Glauber dynamics of the hard-core gas on the Lieb lattice

Every site of the Lieb lattice (each corner site has 4 neighbours; each edge site has 2 neighbours) has a particle (●) or none (○). A configuration's weight has a factor 0 per bond with both ends occupied and 1/8 per particle on corner sites. At rate 1 each site is redrawn given the rest. Bound the generator's least nonzero decay rate Δ, for all large periodic systems whose sides are multiples of 6 cells.

All bounds and ranges are rounded outwards (lower limits down, upper ones up). The percentage width comes from the printed bounds.

Dobrushin's bound. A one-site difference between two coupled copies heals at rate 1. It spreads to a neighbour no faster than its influence, the total variation by which it changes that neighbour's law. So Δ ≥ 1 − Σ influence. Throughout, outside neighbours are treated as independent, even if shared or adjacent, which only adds cases. A site's law, as one neighbour (the partner) changes, with one row for each value of its odds:
other neighbours | odds ●:○ without the partner | P(●) if the partner is ●, ○ | influence
corner site:
●●● | 0:1 | 0, 0 | 0
○○○ | 1:8 | 0, 1/9 | 1/9
edge site:
● | 0:1 | 0, 0 | 0
○ | 1:1 | 0, 1/2 | 1/2
Here weighting corner and edge sites 3:1 multiplies each term by the neighbour's weight over the site's, and 1 − max((4/3)·1/2, 6·1/9) gives Δ ≥ 1/3.

Pairs. Minus the generator is a sum H of projectors hₓ = 1 − (conditional average over site x), which commute unless adjacent, so H² ≥ H + Σ{h,h′} over bonds. Also {h,h′} ≥ −c(th + h′/t) for any t > 0, with c the two sites' maximal correlation given the rest. The largest distinct values:
their odds without each other | joint weights | c²
1:8, 1:1 | [[0,1], [8,8]] | 8²/(1·16·8·9) = 1/18
So c ≤ 0.2358. Then weighting corner and edge sites 7:5 multiplies each term by the neighbour's weight over the site's, and 1 − max((20/7)·0.2358, (14/5)·0.2358) gives Δ ≥ 0.326.

Clusters. A semidefinite program shares the products in H² among the bonds and the connected sets of k sites, so that each set's Σb{h,h′} + Σah is ≥ 0 for every boundary. Then Δ ≥ 1 − Σa, summed over the sets that contain a site.
k | shapes | boundary cases | Δ ≥ (each a constant) | Δ ≥ (each a depends on the neighbours) | unknowns in the latter | seconds
2 | 1 | 3 | 0.333 | 0.333 | 2 | 0.01
3 | 2 | 11 | 0.511 | 0.511 | 10 | 0.02
4 | 2 | 18 | 0.592 | 0.592 | 16 | 0.04
5 | 4 | 36 | 0.642 | 0.642 | 35 | 0.1
Without the positive products of non-neighbours, k = 5 gives 0.394.

Upper bound. Δ ≤ ⟨H²⟩/⟨H⟩ for any test function. Take Σεₓuₓ, with u = 1, 0 on ●, ○ and ε alternating in sign, of size 4:1 on corner and edge sites. With dₓ = hₓuₓ, the ratio is 1 + 2Σ_bonds Re(ε*ε′)⟨dd′⟩/Σ_sites |ε|²⟨d²⟩. Each average lies between its extremes over all boundary conditions of a surrounding patch:
patch | ⟨d²⟩ corner | ⟨d²⟩ edge | ⟨dd′⟩ | Δ ≤
6 sites (0.01 s) | 0.0068 to 0.0552 | 0.22 to 0.249 | 0.0032 to 0.0262 | 0.926
10 sites (0.01 s) | 0.00689 to 0.00865 | 0.227 to 0.247 | 0.0032 to 0.0142 | 0.839
14 sites (0.02 s) | 0.00694 to 0.00865 | 0.243 to 0.247 | 0.00338 to 0.00406 | 0.829
20 sites (0.3 s) | 0.00705 to 0.00865 | 0.2456 to 0.2462 | 0.00344 to 0.00385 | 0.826
Per cell, the last is 1 + (−32·0.00344)/(16·0.00865 + 2·0.2462). So 0.642 ≤ Δ ≤ 0.826, a width of 22% of the upper bound.